Raising a lower bound with T1 and T2 operators, a few at a time: 7 electrons in 7 orbitals of the radical cation of ketene with its C1–C2 bond stretched to 3.35 Å

C₂H₂O⁺, the radical cation of ketene (SMILES C=C=O, with its heavy atoms numbered from the left), with its C1–C2 bond stretched from 1.34 to 3.35 Å. It lies in the yz plane. Bond lengths in Å: C2–O 1.12. We keep 7 electrons in 7 localized ROHF/def2-SVP orbitals of the doublet, and freeze the other 14. Filled in the mean field: 1 = πx(C2–O), 2 = πy(C2–O), 3 = sp(C2). Half filled: 4 = px(C1). Empty: 5 = pz(C1), 6 = πx*(C2–O), 7 = πy*(C2–O).

Let a_p and b_p remove an up and a down electron from orbital p, and E_pq = a_p†a_q + b_p†b_q. Then H = Σ h_pq E_pq + ½ Σ (pq|rs) (E_pq E_rs − δ_qr E_ps) is defined by these rounded integrals, with h_pq = h_qp and (pq|rs) = (qp|rs) = (rs|pq). Any others are set to zero. That can drop small repulsion integrals. With that and the rounding, this H is only a model of the active space. Energies are in millihartree.
h11 = −3444, h22 = −3444, h33 = −2988, h44 = −1653, h55 = −1783, h66 = −2932, h77 = −2932, h14 = 5, h16 = 111, h27 = 111, h35 = −148, h46 = −9
(11|11) = 648, (11|22) = 593, (11|33) = 368, (11|44) = 125, (11|55) = 141, (11|66) = 533, (11|77) = 498, (22|22) = 648, (22|33) = 368, (22|44) = 125, (22|55) = 141, (22|66) = 498, (22|77) = 533, (33|33) = 619, (33|44) = 181, (33|55) = 215, (33|66) = 502, (33|77) = 502, (44|44) = 616, (44|55) = 553, (44|66) = 146, (44|77) = 145, (55|55) = 630, (55|66) = 168, (55|77) = 168, (66|66) = 574, (66|77) = 527, (77|77) = 574
(12|12) = 28, (13|13) = 16, (16|16) = 142, (17|17) = 14, (23|23) = 16, (26|26) = 14, (27|27) = 142, (35|35) = 14, (36|36) = 72, (37|37) = 72, (45|45) = 35, (56|56) = 2, (57|57) = 2, (67|67) = 24
(11|14) = −2, (11|16) = −112, (11|27) = −96, (11|35) = 33, (11|46) = 2, (22|14) = −2, (22|16) = −96, (22|27) = −112, (22|35) = 33, (22|46) = 2, (33|16) = 101, (33|27) = 101, (33|35) = 59, (33|46) = 2, (44|16) = 15, (44|27) = 15, (44|35) = −39, (44|46) = −4, (55|16) = 20, (55|27) = 20, (55|35) = −45, (55|46) = −3, (66|16) = 20, (66|27) = 12, (66|35) = 49, (66|46) = 2, (77|16) = 12, (77|27) = 20, (77|35) = 49, (77|46) = 2
(12|17) = −8, (12|26) = −8, (12|67) = 17, (13|15) = 2, (13|36) = 33, (13|56) = 5, (15|36) = 4, (16|27) = 115, (16|35) = 12, (17|26) = 14, (17|67) = 4, (23|25) = 2, (23|37) = 33, (23|57) = 5, (25|37) = 4, (26|67) = 4, (27|35) = 12, (34|45) = −4, (36|45) = −2, (36|56) = 10, (37|57) = 10

E₀ is the lowest energy of this finite-basis H for 7 electrons with total spin 1/2. ⟨H⟩ is linear in the moments γ_pq = ⟨E_pq⟩ and Γ(pq|rs) = ⟨E_pq E_rs⟩ − δ_qr γ_ps, the spin-free one- and two-electron reduced density matrices (RDMs). As H is real, we can take the state to be real, with γ_pq = γ_qp and Γ(pq|rs) = Γ(rs|pq) = Γ(qp|sr). Minimizing ⟨H⟩ over all values of the moments that meet a chosen set of necessary conditions is a semidefinite program, and gives a lower bound (the variational 2-RDM method, or bootstrap).

Our operators are the excitations E_pq, the triplet excitations M_pq = √6 b_p†a_q, the singlet pairs S_pq = b_q a_p + b_p a_q, the triplet pairs T_pq = √6 a_q a_p, the hole pairs S† and T†, and c_p = √2 a_p and c†. The square roots only clear fractions. Averaging a state over all directions of its spin leaves γ and Γ unchanged, so we always do so, for trial states too. Then γ and Γ determine the averages of our operators' products, through ⟨a_p†a_q⟩ = γ_pq/2, ⟨a_p†b_r†b_s a_q⟩ = [2Γ(pq|rs) + Γ(ps|rq)]/6 and ⟨a_p†a_r†a_s a_q⟩ = [Γ(pq|rs) − Γ(ps|rq)]/6, and the same with a and b exchanged.

The N-representability conditions that we impose are:
- Sum rules, two for the number of electrons and one for the total spin: Σ γ_pp = 7, Σ_r Γ(pq|rr) = 6γ_pq and Σ Γ(pq|qp) = −12.
- The square O†O has ⟨O†O⟩ ≥ 0 for every real combination O of the operators in a chosen basis, so that their moment matrix ⟨A†B⟩ is positive semidefinite. It has a block for each type of operator, and the constant 1 counts as type E. Complete blocks give the P (S, T), Q (S†, T†) and G (E, M) conditions.

For a cubic operator O, the three-body terms cancel in the anticommutator {O†, O} = O†O + OO†, which we take as its square. So ⟨{O†, O}⟩ ≥ 0 is one more condition on the same moments (Erdahl). Cubic operators in the basis get blocks of their own, with entries ⟨{A†, B}⟩. The blocks Ec and Ma hold the products E_pq c_r (spin 1/2) and M_pq a_r (spin 3/2), and if complete they give the T2 condition. Sc and Ta hold S_pq c_r (spin 1/2) and T_pq a_r (spin 3/2), and give T1. Not all are independent, as S_pq c_r + S_qr c_p + S_rp c_q = 0.

This H is small enough to diagonalize, so we do that first. To make a trial state, we take the main kets of the exact lowest state, and optimize and round their amplitudes. This trial state, which we don't normalize, gives an upper bound. In its kets, pq creates the singlet pair a_p†b_q† + a_q†b_p†, pp creates a_p†b_p†, and a lone p creates a_p†.
ψ = 500|11 22 33 5⟩ − 55|11 33 77 5⟩ − 55|22 33 66 5⟩ − 37|11 22 66 5⟩ − 37|11 22 77 5⟩ − 32|16 27 33 5⟩ + 11|16 33 77 5⟩ + 11|27 33 66 5⟩ + 10|11 27 33 5⟩ + 10|16 22 33 5⟩ + 9|12 33 67 5⟩ + 7|33 66 77 5⟩ + 6|11 22 66 3⟩ + 6|11 22 77 3⟩ − 6|11 27 66 5⟩ − 6|11 33 66 5⟩ + 6|11 66 77 5⟩ − 6|16 22 77 5⟩ − 6|22 33 77 5⟩ + 6|22 66 77 5⟩ − 5|11 23 55 7⟩ − 5|13 22 55 6⟩
Its energy is U ≈ −13518.711, and its correlation energy, counted from its first ket, is 75. The orbitals hold 1.95, 1.95, 1.98, 0.00, 1.00, 0.06 and 0.06 electrons. By the gap we mean U minus the lower bound, and by a gain or loss a rise or fall of the lower bound. We also use E₀ to judge our progress and decide when to stop.

We start with every linear and quadratic operator in the basis. The bound is then −13536.94.

At each step we look for single operators or small groups that would rule out the current minimizer, and shortlist them, mainly by cheap estimates that use ψ. We try each candidate by solving again, and keep the one that raises the bound most per operator. Those that we show or work through are picked afterwards: the winner, and a sample that favours large gains and violations. Choices are made before rounding, and ties or very near ties are broken arbitrarily. Gains, losses and computed bounds follow from the rounded gaps, so a very small gain or loss shows as zero. Moments, matrix entries, weights and other diagnostics are each rounded from unrounded values, so they can disagree in the last digits, or show as zero when small. Numbers are computed in floating point unless they are called proved. Proved bounds are rounded outwards, and the windows between them come from the printed numbers, as do percentages. By the minimizer we mean the optimal moments, taken near their analytic centre if they aren't unique.

The dual solution is a certificate: it writes ⟨H⟩ as the bound plus nonnegative terms, such as weighted squares. A term's slack is its value in ψ, so the slacks add up to the gap and show where the bound, or ψ, falls short. In a tight certificate, an operator's square can therefore have a large weight only if the operator nearly annihilates ψ. A certificate's split into squares isn't unique, so squares that we quote in different places can come from different splits.

Step 1. The gap is 18.23. We try 31 candidates, and show 6.
Slack in each block or other part of the certificate, leaving out any that rounds to zero: E 10.0, M 4.4, S 2.2, S† 1.4, T† 0.2.
The off-diagonal moments that lower the minimizer's energy most, relative to ψ, are Γ(16|27) = −0.32 (−0.28 in ψ; coefficient 230 in ⟨H⟩, counting every term with this moment), Γ(37|37) = −0.23 (−0.14 in ψ; coefficient 72 in ⟨H⟩) and Γ(36|36) = −0.23 (−0.14 in ψ; coefficient 72 in ⟨H⟩).
Gains from some candidates: M11a2, M33a7 and M72a7 → 1.24; M61a6 → 0.54; S37c2 → 0.83; S44c2 → 0.12; T13a6 → 0.61; T23a7 → 0.62.
A larger group can help where its members can't. So when progress is slow, we may also add many of a block's operators at once, and repeatedly drop those that the certificate needs least. Of the groups along the way that are small enough for one step (never over 14) and keep over 15% of the gain that the pruning starts with, we take the one that gains most per operator. Blocks that are hardly violated or lack fewer than four operators are left out. A dash means that the operators added gain too little to be worth pruning, or that pruning left no such group. In blocks Ec, Ma and Sc the pruning starts from only 64 of the missing operators.
block | lowest eigenvalue if complete | missing operators | gain from all | group left by pruning | its gain | per operator
Ec | −0.16 | 343 | 15.43 | E11c3, E22c3, E36c6, E37c7, E66c3, E77c3 | 2.93 | 0.49
Ma | −0.11 | 147 | 8.91 | M61a6, M62a7, M71a6, M72a7 | 1.89 | 0.47
Sc | −0.21 | 147 | 11.20 | S36c1, S37c2 | 2.85 | 1.43
Ta | −0.061 | 35 | 2.25 | T13a6, T23a7 | 2.11 | 1.06
We keep S36c1 and S37c2.

In tables, O combines the new operators, and perhaps some already in the basis, so that its square has a negative average at the minimizer.

Step 2. The gap is 15.38. We try 30 candidates, and show 8.
Terms with most slack, taking at most one from each block: the square of E22 + 0.98 E11 + 0.83 E77 − 4.57 + … with weight 278 has 3.3; the square of S37c2 + 0.94 S36c1 with weight 46 has 1.7; the square of M66 + M77 − 0.41 M35 + 0.28 M33 + … with weight 20 has 1.3.
The minimizer has Γ(35|53) = −0.83 (−0.99 in ψ; coefficient 14 in ⟨H⟩) and γ33 = 1.93 (1.98 in ψ). For A = M33a5,
⟨{A†, A}⟩ = 3γ33 − 3Γ(33|33) − Γ(33|55) − 2Γ(35|53) = −0.08
So O = A has ⟨{O†, O}⟩ = −0.080, against 0.0019 in ψ.
Adding M33a5 gains 0.11.
Other candidates:
add | O | ⟨{O†, O}⟩ | in ψ | gain
E62c7 | E62c7 | −0.026 | 0.033 | 0.39
M61a6 | M61a6 | −0.028 | 0.0042 | 0.59
S13c6 | S13c6 − 0.7 S36c1 | −0.082 | 0.0078 | 0.94
S22c7, S33c7 | S22c7 − 0.4 S33c7 | −0.088 | 0.033 | 0.70
S27c3 | S37c2 + 0.5 S27c3 | −0.024 | 0.0019 | 0.91
T13a6 | T13a6 | −0.031 | 0.0030 | 0.50
T35a7 | T35a7 | −0.063 | 0.088 | 0.07
We keep S13c6, which takes three electrons from πx(C2–O), sp(C2) and πx*(C2–O). Since S13c6 takes an electron from the nearly empty πx*(C2–O), and its adjoint puts an electron into the nearly full sp(C2), both nearly annihilate ψ, and its square averages to only 0.024 there. The new certificate has S13c6 in the square of S37c2 + 0.97 S36c1 − 0.32 S13c6, with weight 49, and its cross terms with S13c6 supply 30 of the coefficient 72 of Γ(36|63) in ⟨H⟩.

Step 3. The gap is 14.44. We try 30 candidates, and show 10.
The minimizer has Γ(11|11) = 1.89 (1.93 in ψ) and Γ(33|33) = 1.89 (1.98 in ψ). For A = S11c6 and B = S33c6,
⟨{A†, A}⟩ = 8 − 8γ11 − 4γ66 + 4Γ(11|11) + 4Γ(11|66) = −0.02
⟨{A†, B}⟩ = 4Γ(13|13) = 0.10, ⟨{B†, B}⟩ = 8 − 8γ33 − 4γ66 + 4Γ(33|33) + 4Γ(33|66) = 0.09
So O = A − 0.6B has ⟨{O†, O}⟩ = −0.11, against 0.054 in ψ.
Adding S11c6 and S33c6 gains 0.36, and separately they gain 0.04 and 0.00.
Other candidates:
add | O | ⟨{O†, O}⟩ | in ψ | gain
E62c7 | E62c7 | −0.020 | 0.033 | 0.17
E71c6 | E71c6 | −0.022 | 0.033 | 0.21
M33a5 | M33a5 | −0.077 | 0.0019 | 0.09
M61a6 | M61a6 | −0.018 | 0.0042 | 0.14
M72a7 | M72a7 | −0.022 | 0.0042 | 0.32
S23c7 | S23c7 − 0.7 S37c2 | −0.088 | 0.0078 | 1.07
S27c3 | S37c2 + 0.6 S27c3 | −0.031 | 0.0029 | 1.07
S44c2 | S44c2 | −0.059 | 0.19 | 0.03
T13a7, T23a6 | T13a7 + T23a6 | −0.062 | 0.010 | 0.92
We keep S23c7, which takes three electrons from πy(C2–O), sp(C2) and πy*(C2–O). Since S23c7 takes an electron from the nearly empty πy*(C2–O), and its adjoint puts an electron into the nearly full sp(C2), both nearly annihilate ψ, and its square averages to only 0.024 there. The new certificate has S23c7 in the square of S37c2 + 0.96 S36c1 − 0.34 S13c6 − 0.32 S23c7, with weight 52, and its cross terms with S23c7 supply 34 of the coefficient 72 of Γ(37|73) in ⟨H⟩.

Step 4. The gap is 13.37. We try 32 candidates, and show 4.
Off the diagonal, the energy is lowered most by Γ(16|27) = −0.310 (−0.275 in ψ; coefficient 230 in ⟨H⟩), Γ(37|37) = −0.23 (−0.14 in ψ; coefficient 72 in ⟨H⟩) and Γ(36|36) = −0.22 (−0.14 in ψ; coefficient 72 in ⟨H⟩).
Gains from some candidates: T13a6 → 0.32; T13a7 and T23a6 → 0.83; T25a7 → 0.02; T35a7 → 0.06.
We again add many operators at once and prune them. In blocks Ec, Ma and Sc the pruning starts from only 64 of the missing operators.
block | lowest eigenvalue if complete | missing operators | gain from all | group left by pruning | its gain | per operator
Ec | −0.19 | 343 | 10.79 | E11c3, E22c3, E36c6, E37c7, E66c3, E77c3 | 0.89 | 0.15
Ma | −0.13 | 147 | 5.92 | M12a3, M21a3, M36a7, M63a7, M73a6 | 1.41 | 0.28
Sc | −0.20 | 143 | 6.34 | S11c6, S22c6, S27c1, S33c6 | 1.72 | 0.43
Ta | −0.073 | 35 | 2.08 | T13a7, T23a6 | 0.83 | 0.42
We keep S11c6, S22c6, S27c1 and S33c6.

Step 5. The gap is 11.65. We try 29 candidates, and show 14.
(a) The minimizer has Γ(33|33) = 1.88 (1.98 in ψ) and γ66 = 0.080 (0.060 in ψ). For A = S11c6, B = S33c6, C = S27c1 and D = S77c6,
⟨{A†, A}⟩ = 8 − 8γ11 − 4γ66 + 4Γ(11|11) + 4Γ(11|66) = 0.034
⟨{A†, B}⟩ = 4Γ(13|13) = 0.062, ⟨{B†, B}⟩ = 8 − 8γ33 − 4γ66 + 4Γ(33|33) + 4Γ(33|66) = 0.206
⟨{A†, C}⟩ = −2Γ(12|67) − 2Γ(17|62) = −0.004, ⟨{B†, C}⟩ = 0, ⟨{C†, C}⟩ = 4 − 2γ11 − 2γ22 − 2γ77 + Γ(11|22) + Γ(11|77) + 2Γ(22|77) + 2Γ(27|72) = 0.10
⟨{A†, D}⟩ = 4Γ(17|17) = 0.09, ⟨{B†, D}⟩ = 4Γ(37|37) = −0.90, ⟨{C†, D}⟩ = 2Γ(16|27) = −0.62, ⟨{D†, D}⟩ = 8 − 4γ66 − 8γ77 + 4Γ(66|77) + 4Γ(77|77) = 7.52
So O = A − B − 0.9C − 0.2D has ⟨{O†, O}⟩ = −0.11, against 0.13 in ψ.
Adding S77c6 gains 0.92.
(b) The minimizer has Γ(44|77) = 0.10 (0.00 in ψ). For A = E74c4,
⟨{A†, A}⟩ = γ77 + Γ(44|44) − Γ(44|77) = −0.026
So O = A has ⟨{O†, O}⟩ = −0.026, against 0.060 in ψ.
Adding E74c4 gains 0.05. The new minimizer satisfies this square mainly by moving Γ(44|77) from 0.103 to 0.078.
Gains from other candidates: M11a2, M33a7 and M72a7 → 0.43; M33a5 → 0.02; S16c5 → 0.09; S27c6 → 0.07; S34c1 → 0.03; S44c2 → 0.02; S55c6 and S77c6 → 1.12; S66c1 → 0.13; S67c2 → 0.08; S77c3 → 0.15; T13a6 → 0.44; T23a7 → 0.27.
We keep S77c6, which takes three electrons from πx*(C2–O) and πy*(C2–O). To see why S27c1 and S77c6 go together, note that (S27c1)†|16 27 33 5⟩ = (S77c6)†|11 22 33 5⟩ and (S27c1)†|12 33 67 5⟩ = −0.5 (S77c6)†|11 22 33 5⟩. In ψ, |16 27 33 5⟩, |12 33 67 5⟩ and |11 22 33 5⟩ have amplitudes −32, 9 and 500, so they cancel in the adjoint of S27c1 + 0.073 S77c6. Its square averages to 0.070 in ψ, against 0.11 for S27c1 alone. The new certificate has S77c6 in the square of S27c1 − 0.57 S11c6 + 0.49 S33c6 + 0.07 S77c6 + …, with weight 30.

Step 6. The gap is 10.73. We try 29 candidates, and show 7.
Slack by part: E 5.6, M 1.1, S 1.3, S† 1.1, T† 0.1, Sc 1.5.
Gains from some candidates: M33a7 and M72a7 → 0.10; M72a7 → 0.02; S27c5 → 0.10; S55c6 → 0.20; S56c3 → 0.41; S67c2 → 0.17; T13a6 → 0.48.
We again add many operators at once and prune them. In blocks Ec, Ma and Sc the pruning starts from only 64 of the missing operators.
block | lowest eigenvalue if complete | missing operators | gain from all | group left by pruning | its gain | per operator
Ec | −0.14 | 343 | 8.15 | E11c7, E15c1, E16c7, E22c2, E22c3, E27c7, E33c2, E35c3, E37c3, E37c7, E44c3, E55c3, E72c7, E77c3 | 0.34 | 0.024
Ma | −0.086 | 147 | 4.04 | M11a2, M21a2, M32a3, M32a5, M33a6, M33a7, M35a7, M61a6, M61a7, M62a6, M72a7 | 1.92 | 0.17
Sc | −0.15 | 138 | 3.70 | S27c6, S33c1, S66c1, S77c1 | 1.21 | 0.30
Ta | −0.053 | 35 | 1.34 | T13a6, T23a7 | 1.01 | 0.51
We keep T13a6 and T23a7.

Step 7. The gap is 9.72. We try 29 candidates, and show 6.
Terms with most slack: the square of E22 + 0.98 E11 + 0.81 E66 − 4.56 + … with weight 256 has 2.3; the square of S27c1 − 0.56 S11c6 + 0.52 S33c6 − 0.47 S22c6 + … with weight 29 has 0.8; the square of S33† + 0.23 S11† + 0.23 S27† + 0.21 S35† + … with weight 80 has 0.7.
Off the diagonal, the energy is lowered most by Γ(16|27) = −0.305 (−0.275 in ψ; coefficient 230 in ⟨H⟩), Γ(33|35) = −0.05 (0.00 in ψ; coefficient 118 in ⟨H⟩), Γ(22|35) = −0.08 (0.00 in ψ; coefficient 66 in ⟨H⟩) and Γ(36|36) = −0.21 (−0.14 in ψ; coefficient 72 in ⟨H⟩).
Gains from some candidates: M23a5 → 0.07; M33a5 → 0.43; S26c7 → 0.35; S27c5 → 0.08; S56c3 → 0.40; T35a7 → 0.04.
We again add many operators at once and prune them. In blocks Ec, Ma and Sc the pruning starts from only 64 of the missing operators.
block | lowest eigenvalue if complete | missing operators | gain from all | group left by pruning | its gain | per operator
Ec | −0.13 | 343 | 7.43 | E16c6, E27c6, E31c3, E44c1, E55c1, E66c1, E72c6, E77c1 | 0.35 | 0.044
Ma | −0.13 | 147 | 3.24 | M33a5, M62a6, M72a7 | 0.64 | 0.21
Sc | −0.13 | 138 | 3.99 | S11c7, S16c2, S16c7, S22c7, S26c7, S33c7, S55c6, S66c7 | 1.17 | 0.15
Ta | −0.042 | 33 | 0.33 | – | – | –
We keep M33a5, which takes two electrons from sp(C2) and pz(C1) and puts one into sp(C2).

Step 8. The gap is 9.29. We try 31 candidates, and show 7.
The minimizer has γ66 = 0.078 (0.060 in ψ) and Γ(33|55) = 1.87 (1.98 in ψ). For A = S56c3, B = S11c6, C = S33c6 and D = S77c6,
⟨{A†, A}⟩ = 4 − 2γ33 − 2γ55 − 2γ66 + Γ(33|55) + Γ(33|66) + 2Γ(55|66) + 2Γ(56|65) = 0.040
⟨{A†, B}⟩ = −2Γ(13|15) = −0.013, ⟨{B†, B}⟩ = 8 − 8γ11 − 4γ66 + 4Γ(11|11) + 4Γ(11|66) = 0.061
⟨{A†, C}⟩ = 2γ35 − 2Γ(33|35) − 2Γ(35|66) − 2Γ(36|65) = 0.056, ⟨{B†, C}⟩ = 4Γ(13|13) = 0.085, ⟨{C†, C}⟩ = 8 − 8γ33 − 4γ66 + 4Γ(33|33) + 4Γ(33|66) = 0.243
⟨{A†, D}⟩ = −2Γ(37|57) = 0.07, ⟨{B†, D}⟩ = 4Γ(17|17) = −0.12, ⟨{C†, D}⟩ = 4Γ(37|37) = −0.74, ⟨{D†, D}⟩ = 8 − 4γ66 − 8γ77 + 4Γ(66|77) + 4Γ(77|77) = 7.49
So O = A + 0.8B − 0.7C − 0.06D has ⟨{O†, O}⟩ = −0.028, against 0.11 in ψ.
Adding S56c3 gains 0.32.
Other candidates:
add | O | ⟨{O†, O}⟩ | in ψ | gain
M43a4 | M33a5 + 0.2 M43a4 | −0.010 | 0.0019 | 0.04
M62a6, M72a7 | M72a7 + 0.4 M62a6 | −0.024 | 0.0041 | 0.21
S16c5 | S36c1 − 0.6 S13c6 − 0.3 S16c5 | −0.013 | 0.017 | 0.06
S26c7 | S26c7 | −0.021 | 0.011 | 0.32
S35c6 | S11c6 − S33c6 − S35c6 − 0.7 S27c1 − 0.2 S77c6 | −0.10 | 0.18 | 0.35
T26a7 | T26a7 | −0.0066 | 0.0019 | 0.03
We keep S35c6, which takes three electrons from sp(C2), pz(C1) and πx*(C2–O).

Step 9. The gap is 8.94. We try 29 candidates, and show 10.
The minimizer has γ35 = −0.025 (−0.002 in ψ; coefficient −296 in ⟨H⟩) and Γ(33|55) = 1.86 (1.98 in ψ). For A = S11c6, B = S35c6, C = S55c6 and D = S33c6,
⟨{A†, A}⟩ = 8 − 8γ11 − 4γ66 + 4Γ(11|11) + 4Γ(11|66) = 0.065
⟨{A†, B}⟩ = 4Γ(13|15) = −0.005, ⟨{B†, B}⟩ = 4 − 2γ33 − 2γ55 − 2γ66 + 2Γ(33|55) + Γ(33|66) + 2Γ(35|53) + Γ(55|66) = 0.099
⟨{A†, C}⟩ = 4Γ(15|15) = 0.031, ⟨{B†, C}⟩ = −4γ35 + 4Γ(35|55) + 2Γ(35|66) = 0.139, ⟨{C†, C}⟩ = 8 − 8γ55 − 4γ66 + 4Γ(55|55) + 4Γ(55|66) = 0.240
⟨{A†, D}⟩ = 4Γ(13|13) = 0.087, ⟨{B†, D}⟩ = −4γ35 + 4Γ(33|35) + 2Γ(35|66) = −0.012, ⟨{C†, D}⟩ = 4Γ(35|35) = −0.070, ⟨{D†, D}⟩ = 8 − 8γ33 − 4γ66 + 4Γ(33|33) + 4Γ(33|66) = 0.24
So O = A + B − 0.8C − 0.5D has ⟨{O†, O}⟩ = −0.035, against 0.10 in ψ.
Adding S55c6 gains 0.06.
Other candidates:
add | O | ⟨{O†, O}⟩ | in ψ | gain
E74c4 | E74c4 | −0.0090 | 0.060 | 0.01
M22a7, M66a7 | M22a7 − 0.9 M66a7 | −0.032 | 0.023 | 0.15
M44a5 | M33a5 + 0.2 M44a5 | −0.0094 | 0.0019 | 0.01
S22c1 | S27c1 − 0.5 S11c6 − 0.5 S22c6 + 0.5 S33c6 + 0.06 S77c6 − 0.02 S22c1 | −0.0017 | 0.027 | 0.07
S26c7 | S26c7 | −0.020 | 0.011 | 0.37
S55c1 | S27c1 − 0.7 S11c6 + 0.6 S33c6 − 0.5 S22c6 − 0.3 S55c1 + 0.07 S77c6 | −0.015 | 0.033 | 0.03
S57c2 | S37c2 + 0.5 S57c2 | −0.017 | 0.030 | 0.07
S66c3 | S36c1 − 0.9 S13c6 + 0.3 S66c3 | −0.010 | 0.022 | 0.06
T13a7, T23a6 | T13a7 + 0.9 T23a6 | −0.016 | 0.010 | 0.13
We keep S26c7, which takes three electrons from πy(C2–O), πx*(C2–O) and πy*(C2–O).

Step 10. The gap is 8.57. We try 49 candidates, and show 4.
Gains from some candidates: E74c4 → 0.04; M13a6 → 0.04; S33c1 and S66c1 → 0.33; S44c2 → 0.02.
We again add many operators at once and prune them. In blocks Ec, Ma and Sc the pruning starts from only 64 of the missing operators.
block | lowest eigenvalue if complete | missing operators | gain from all | group left by pruning | its gain | per operator
Ec | −0.13 | 343 | 6.32 | E16c6, E27c6, E33c1, E44c1, E55c1, E66c1, E72c6, E77c1 | 0.34 | 0.043
Ma | −0.063 | 146 | 2.53 | M11a6, M21a7, M22a6, M31a3, M31a5, M33a6, M61a6, M62a7, M71a7, M72a6 | 1.27 | 0.13
Sc | −0.086 | 136 | 3.00 | S11c7, S13c7, S16c2, S17c6, S22c7, S23c6, S33c7, S36c2, S36c7, S37c1, S37c6, S55c7, S57c3, S66c7 | 1.42 | 0.10
Ta | −0.025 | 33 | 0.33 | – | – | –
We keep S33c1 and S66c1.

Step 11. The gap is 8.24. We try 48 candidates, and show 10.
The minimizer has Γ(44|77) = 0.09 (0.00 in ψ). For A = E74c4,
⟨{A†, A}⟩ = γ77 + Γ(44|44) − Γ(44|77) = −0.017
So O = A has ⟨{O†, O}⟩ = −0.017, against 0.060 in ψ.
Adding E74c4 gains 0.05.
Other candidates:
add | O | ⟨{O†, O}⟩ | in ψ | gain
S14c6, S46c1 | S14c6 − S46c1 + 0.4 S35c6 | −0.052 | 0.015 | 0.01
S27c5 | S37c2 − 0.5 S23c7 − 0.5 S27c5 | −0.033 | 0.033 | 0.13
S44c2 | S44c2 | −0.039 | 0.19 | 0.02
S57c2 | S37c2 + 0.6 S57c2 | −0.022 | 0.034 | 0.12
S66c3 | S36c1 − 0.8 S13c6 + 0.2 S66c3 | −0.0034 | 0.015 | 0.03
S77c5 | S37c2 − 0.5 S23c7 + 0.05 S77c5 | −0.011 | 0.016 | 0.12
T14a5 | T13a6 + 0.3 T14a5 | −0.011 | 0.010 | 0.02
T25a7 | T25a7 + 0.8 T23a7 | −0.047 | 0.018 | 0.03
T45a6 | T13a6 − 0.04 T45a6 | −0.0050 | 0.0077 | 0.01
We keep S27c5, which takes three electrons from πy(C2–O), pz(C1) and πy*(C2–O).

Step 12. The gap is 8.11. We try 48 candidates, and show 10.
The minimizer has γ66 = 0.077 (0.060 in ψ) and Γ(26|62) = −0.068 (−0.053 in ψ; coefficient 14 in ⟨H⟩). For A = S26c7, B = S77c1 and C = S33c1,
⟨{A†, A}⟩ = 4 − 2γ22 − 2γ66 − 2γ77 + 2Γ(22|66) + Γ(22|77) + 2Γ(26|62) + Γ(66|77) = 0.0013
⟨{A†, B}⟩ = −2Γ(12|76) − 2Γ(16|72) = −0.028, ⟨{B†, B}⟩ = 8 − 4γ11 − 8γ77 + 4Γ(11|77) + 4Γ(77|77) = 0.31
⟨{A†, C}⟩ = 0, ⟨{B†, C}⟩ = 4Γ(37|37) = −0.73, ⟨{C†, C}⟩ = 8 − 4γ11 − 8γ33 + 4Γ(11|33) + 4Γ(33|33) = 7.53
So O = A + 0.1B + 0.01C has ⟨{O†, O}⟩ = −0.0019, against 0.0049 in ψ.
Adding S77c1 gains 0.07.
Other candidates:
add | O | ⟨{O†, O}⟩ | in ψ | gain
E74c4 | E74c4 | −0.020 | 0.060 | 0.03
M11a2, M72a7 | M72a7 + 0.4 M11a2 | −0.017 | 0.0022 | 0.06
M33a7, M72a7 | M72a7 − 0.4 M33a7 | −0.015 | 0.0045 | 0.04
M43a4 | M33a5 + 0.2 M43a4 | −0.010 | 0.0019 | 0.03
S14c6, S46c1 | S14c6 − S46c1 | −0.051 | 0.0058 | 0.01
S44c2 | S44c2 | −0.063 | 0.19 | 0.02
S46c1 | S66c1 + 0.9 S46c1 − 0.2 S35c6 + 0.1 S33c1 | −0.019 | 0.033 | 0.00
S77c5 | S37c2 − 0.5 S23c7 + 0.05 S77c5 | −0.010 | 0.016 | 0.12
T13a7, T23a6 | T13a7 + 0.9 T23a6 | −0.018 | 0.010 | 0.08
We keep S77c5, which takes three electrons from pz(C1) and πy*(C2–O).

Step 13. The gap is 7.99. We try 49 candidates, and show 8.
add | O | ⟨{O†, O}⟩ | in ψ | gain
E74c4 | E74c4 | −0.017 | 0.060 | 0.03
M11a2, M32a3, M33a7, M72a7 | M72a7 − 0.6 M32a3 − 0.5 M33a7 + 0.4 M11a2 | −0.068 | 0.0029 | 0.64
M22a6, M76a7 | M76a7 − 0.5 M22a6 | −0.010 | 0.0081 | 0.05
M31a4 | M33a5 + 0.2 M31a4 | −0.0092 | 0.0077 | 0.01
S12c7 | S26c7 − 0.4 S12c7 − 0.3 S27c1 − 0.01 S77c6 | −0.0025 | 0.012 | 0.03
S44c2 | S44c2 | −0.052 | 0.19 | 0.02
S66c5 | S36c1 − 0.7 S13c6 + 0.05 S66c5 | −0.010 | 0.013 | 0.10
T13a7, T23a6 | T13a7 + 0.9 T23a6 | −0.018 | 0.010 | 0.09
We keep M11a2, M32a3, M33a7 and M72a7.

Step 14. The gap is 7.35. We try 48 candidates, and show 12.
Slack by part: E 4.1, M 0.5, S 0.6, S† 0.7, T† 0.1, Ma 0.1, Sc 1.2, Ta 0.1.
(a) The minimizer has Γ(77|77) = 0.045 (0.037 in ψ) and γ33 = 1.943 (1.977 in ψ). For A = M72a7, B = M62a6, C = M32a3 and D = M33a7,
⟨{A†, A}⟩ = 3γ77 − Γ(22|77) − 2Γ(27|72) − 3Γ(77|77) = 0.0168
⟨{A†, B}⟩ = −Γ(66|77) − 2Γ(67|76) = −0.041, ⟨{B†, B}⟩ = 3γ66 − Γ(22|66) − 2Γ(26|62) − 3Γ(66|66) = 0.095
⟨{A†, C}⟩ = −Γ(33|77) − 2Γ(37|73) = 0.009, ⟨{B†, C}⟩ = −Γ(33|66) − 2Γ(36|63) = 0.005, ⟨{C†, C}⟩ = 3γ33 − Γ(22|33) − 2Γ(23|32) − 3Γ(33|33) = 0.039
⟨{A†, D}⟩ = −2Γ(23|37) − Γ(27|33) = 0.016, ⟨{B†, D}⟩ = 0, ⟨{C†, D}⟩ = 2Γ(23|37) + Γ(27|33) = −0.016, ⟨{D†, D}⟩ = 3γ33 − 3Γ(33|33) − Γ(33|77) − 2Γ(37|73) = 0.065
So O = A + 0.4B − 0.3C − 0.3D has ⟨{O†, O}⟩ = −0.011, against 0.0044 in ψ.
Adding M62a6 gains 0.12.
(b) The minimizer has γ66 = 0.074 (0.060 in ψ) and γ77 = 0.073 (0.060 in ψ). For A = S26c7 and B = S22c1,
⟨{A†, A}⟩ = 4 − 2γ22 − 2γ66 − 2γ77 + 2Γ(22|66) + Γ(22|77) + 2Γ(26|62) + Γ(66|77) = 0.00131
⟨{A†, B}⟩ = 2Γ(17|26) = 0.122, ⟨{B†, B}⟩ = 8 − 4γ11 − 8γ22 + 4Γ(11|22) + 4Γ(22|22) = 7.51
So O = A − 0.02B has ⟨{O†, O}⟩ = −0.00057, against 0.0073 in ψ.
Adding S22c1 gains 0.05.
(c) The minimizer has Γ(11|33) = 3.78 (3.86 in ψ) and γ66 = 0.074 (0.060 in ψ). For A = T13a6 and B = T15a6,
⟨{A†, A}⟩ = 6 − 3γ11 − 3γ33 − 3γ66 + Γ(11|33) + Γ(11|66) − Γ(13|31) − Γ(16|61) + Γ(33|66) − Γ(36|63) = 0
⟨{A†, B}⟩ = −3γ35 + Γ(11|35) − Γ(13|51) + Γ(35|66) − Γ(36|65) = −0.040, ⟨{B†, B}⟩ = 6 − 3γ11 − 3γ55 − 3γ66 + Γ(11|55) + Γ(11|66) − Γ(15|51) − Γ(16|61) + Γ(55|66) − Γ(56|65) = 0.01
So O = A + 0.8B has ⟨{O†, O}⟩ = −0.058, against 0.012 in ψ.
Adding T15a6 gains 0.06.
Gains from other candidates: M11a3, M32a7 and M73a7 → 0.07; M11a3 and M73a7 → 0.06; M42a4 → 0.00; S14c6 and S46c1 → 0.01; S16c5 → 0.06; S24c7 → 0.00; S44c2 → 0.01; S66c5 → 0.07; S77c1 → 0.05.
We keep M62a6, which takes two electrons from πy(C2–O) and πx*(C2–O) and puts one into πx*(C2–O).

Step 15. The gap is 7.23. We try 49 candidates, and show 10.
Terms with most slack: the square of E22 + 0.97 E11 + 0.8 E77 − 4.48 + … with weight 232 has 2.2; the square of S27c1 − 0.99 S11c6 + 0.8 S33c6 − 0.51 S22c6 + … with weight 17 has 0.7.
(a) The minimizer has Γ(66|66) = 0.052 (0.037 in ψ) and Γ(12|76) = −0.057 (−0.043 in ψ; coefficient 34 in ⟨H⟩). For A = M62a6, B = M61a7 and C = M71a6,
⟨{A†, A}⟩ = 3γ66 − Γ(22|66) − 2Γ(26|62) − 3Γ(66|66) = 0.082
⟨{A†, B}⟩ = Γ(12|76) − Γ(16|72) = −0.131, ⟨{B†, B}⟩ = 3γ66 − 2Γ(11|66) + Γ(11|77) − Γ(16|61) − Γ(17|71) − 2Γ(66|77) − Γ(67|76) = 0.220
⟨{A†, C}⟩ = −2Γ(12|67) − Γ(17|62) = 0.001, ⟨{B†, C}⟩ = −3Γ(67|67) = −0.049, ⟨{C†, C}⟩ = 3γ77 + Γ(11|66) − 2Γ(11|77) − Γ(16|61) − Γ(17|71) − 2Γ(66|77) − Γ(67|76) = 0.038
So O = A + 0.7B + 0.7C has ⟨{O†, O}⟩ = −0.022, against 0.0033 in ψ.
Adding M61a7 and M71a6 gains 0.28, and separately they gain 0.09 and 0.00.
(b) The minimizer has γ77 = 0.073 (0.060 in ψ) and Γ(22|33) = 3.80 (3.86 in ψ). For A = T23a7 and B = T25a7,
⟨{A†, A}⟩ = 6 − 3γ22 − 3γ33 − 3γ77 + Γ(22|33) + Γ(22|77) − Γ(23|32) − Γ(27|72) + Γ(33|77) − Γ(37|73) = 0
⟨{A†, B}⟩ = −3γ35 + Γ(22|35) − Γ(23|52) + Γ(35|77) − Γ(37|75) = 0.035, ⟨{B†, B}⟩ = 6 − 3γ22 − 3γ55 − 3γ77 + Γ(22|55) + Γ(22|77) − Γ(25|52) − Γ(27|72) + Γ(55|77) − Γ(57|75) = 0.04
So O = A − 0.6B has ⟨{O†, O}⟩ = −0.028, against 0.013 in ψ.
Adding T25a7 gains 0.09.
(c) The minimizer has γ66 = 0.073 (0.060 in ψ) and Γ(11|33) = 3.79 (3.86 in ψ). For A = T13a6 and B = T15a6,
⟨{A†, A}⟩ = 6 − 3γ11 − 3γ33 − 3γ66 + Γ(11|33) + Γ(11|66) − Γ(13|31) − Γ(16|61) + Γ(33|66) − Γ(36|63) = 0
⟨{A†, B}⟩ = −3γ35 + Γ(11|35) − Γ(13|51) + Γ(35|66) − Γ(36|65) = −0.046, ⟨{B†, B}⟩ = 6 − 3γ11 − 3γ55 − 3γ66 + Γ(11|55) + Γ(11|66) − Γ(15|51) − Γ(16|61) + Γ(55|66) − Γ(56|65) = 0.01
So O = A + 0.9B has ⟨{O†, O}⟩ = −0.075, against 0.014 in ψ.
Adding T15a6 gains 0.10.
Gains from other candidates: E27c7, E44c2 and E77c2 → 0.01; M12a6, M46a7 and M66a7 → 0.17; M22a7 → 0.04; M32a5 → 0.07; M42a4 → 0.01; S56c1 → 0.07; S67c2 → 0.05.
We keep M61a7 and M71a6.

Step 16. The gap is 6.95. We try 48 candidates, and show 10.
(a) The minimizer has Γ(44|77) = 0.08 (0.00 in ψ) and Γ(77|77) = 0.045 (0.037 in ψ). For A = M72a7 and B = M42a4,
⟨{A†, A}⟩ = 3γ77 − Γ(22|77) − 2Γ(27|72) − 3Γ(77|77) = 0.016
⟨{A†, B}⟩ = −Γ(44|77) − 2Γ(47|74) = −0.089, ⟨{B†, B}⟩ = 3γ44 − Γ(22|44) − 2Γ(24|42) − 3Γ(44|44) = 0.27
So O = A + 0.3B has ⟨{O†, O}⟩ = −0.013, against 0.0042 in ψ.
Adding M42a4 gains 0.00. The new minimizer satisfies this square mainly by moving Γ(47|74) from 0.004 to −0.040.
(b) The minimizer has γ66 = 0.073 (0.060 in ψ) and Γ(26|62) = −0.067 (−0.053 in ψ; coefficient 14 in ⟨H⟩). For A = S26c7, B = S66c1, C = S33c1 and D = S22c1,
⟨{A†, A}⟩ = 4 − 2γ22 − 2γ66 − 2γ77 + 2Γ(22|66) + Γ(22|77) + 2Γ(26|62) + Γ(66|77) = 0.0023
⟨{A†, B}⟩ = 2Γ(17|62) = −0.0024, ⟨{B†, B}⟩ = 8 − 4γ11 − 8γ66 + 4Γ(11|66) + 4Γ(66|66) = 0.0735
⟨{A†, C}⟩ = 0, ⟨{B†, C}⟩ = 4Γ(36|36) = −0.686, ⟨{C†, C}⟩ = 8 − 4γ11 − 8γ33 + 4Γ(11|33) + 4Γ(33|33) = 7.51
⟨{A†, D}⟩ = 2Γ(17|26) = 0.145, ⟨{B†, D}⟩ = 4Γ(26|26) = 0.089, ⟨{C†, D}⟩ = 4Γ(23|23) = 0.07, ⟨{D†, D}⟩ = 8 − 4γ11 − 8γ22 + 4Γ(11|22) + 4Γ(22|22) = 7.52
So O = A + 0.4B + 0.03C − 0.02D has ⟨{O†, O}⟩ = −0.0019, against 0.0068 in ψ.
Adding S22c1 gains 0.11.
(c) The minimizer has Γ(11|33) = 3.78 (3.86 in ψ) and γ66 = 0.073 (0.060 in ψ). For A = T13a6 and B = T15a6,
⟨{A†, A}⟩ = 6 − 3γ11 − 3γ33 − 3γ66 + Γ(11|33) + Γ(11|66) − Γ(13|31) − Γ(16|61) + Γ(33|66) − Γ(36|63) = 0
⟨{A†, B}⟩ = −3γ35 + Γ(11|35) − Γ(13|51) + Γ(35|66) − Γ(36|65) = −0.023, ⟨{B†, B}⟩ = 6 − 3γ11 − 3γ55 − 3γ66 + Γ(11|55) + Γ(11|66) − Γ(15|51) − Γ(16|61) + Γ(55|66) − Γ(56|65) = 0.023
So O = A + 0.6B has ⟨{O†, O}⟩ = −0.019, against 0.0071 in ψ.
Adding T15a6 gains 0.03.
Gains from other candidates: M22a7 → 0.05; S27c6 → 0.11; S44c2 → 0.02; S67c2 → 0.11; S77c1 → 0.11; T14a5, T15a6 and T45a6 → 0.06; T45a6 → 0.02.
We keep S22c1, which takes three electrons from πx(C2–O) and πy(C2–O). Note that S26c7|16 27 33 5⟩ = −0.5 S22c1|11 22 33 5⟩ and S26c7|12 33 67 5⟩ = −0.5 S22c1|11 22 33 5⟩. In ψ, |16 27 33 5⟩, |12 33 67 5⟩ and |11 22 33 5⟩ have amplitudes −32, 9 and 500, so they cancel in S26c7 − 0.023 S22c1. Its square averages to 0.0073 in ψ, against 0.011 for S26c7 alone. The new certificate has S22c1 in the square of S26c7 + 0.59 S66c1 + 0.23 S27c1 − 0.025 S22c1 + …, with weight 21.

At step 16 we also tried adding many operators at once and pruning them, but got no better small group. With 26 operators added, the bound is −13525.55 and the gap is 6.84. We stop here, after trying two more steps and undoing them, because they gain little per operator. The first one's best candidate, M35a7, would gain only 0.09. Adding many operators at once and pruning them gives no better small group.

Gains from completing one block: Ma → 1.00; Sc → 1.52; Ta → 0.13.
Completing every cubic block would leave a gap of 2.003.

To see which of the first 15 choices still matter, we take each out of the final basis in turn:
operators | gain when added | loss if removed now
S36c1, S37c2 | 2.85 | 1.68
S13c6 | 0.94 | 0.38
S23c7 | 1.07 | 0.72
S11c6, S22c6, S27c1, S33c6 | 1.72 | 2.86
S77c6 | 0.92 | 0.98
T13a6, T23a7 | 1.01 | 0.68
M33a5 | 0.43 | 0.20
S35c6 | 0.35 | 0.44
S26c7 | 0.37 | 0.61
S33c1, S66c1 | 0.33 | 0.43
S27c5 | 0.13 | 0.19
S77c5 | 0.12 | 0.27
M11a2, M32a3, M33a7, M72a7 | 0.64 | 1.00
M62a6 | 0.12 | 0.39
M61a7, M71a6 | 0.28 | 0.32

The sum-of-squares certificate for the conditions that we chose, rounded to rational numbers and verified in exact arithmetic, proves E₀ ≥ −13525.55. These are some of its main squares:
weight | operator | slack
347 | E77 + 0.97 E66 + 0.93 E11 − 5.07 + … | 1.5
205 | E16 + 0.73 E27 − 0.35 E22 + 0.62 + … | 1.5
26 | S26c7 + 0.62 S66c1 − 0.26 S33c6 + 0.25 S11c6 + … | 0.2
19 | S37c2 + 0.73 S36c1 − 0.6 S23c7 − 0.56 S13c6 + … | 0.3
17 | M62a6 + 0.8 M61a7 + 0.68 M71a6 − 0.27 M33a7 + … | 0.05
17 | S27c1 − 0.87 S11c6 + 0.7 S33c6 − 0.43 S22c6 + … | 0.6

With the trial state, we have proved −13525.55 ≤ E₀ ≤ −13518.71, a window of 6.84, or 9.1% of ψ's correlation energy. Our earlier diagonalization gave E₀ ≈ −13518.95, so the lower bound is off by 6.60 and the upper by 0.24.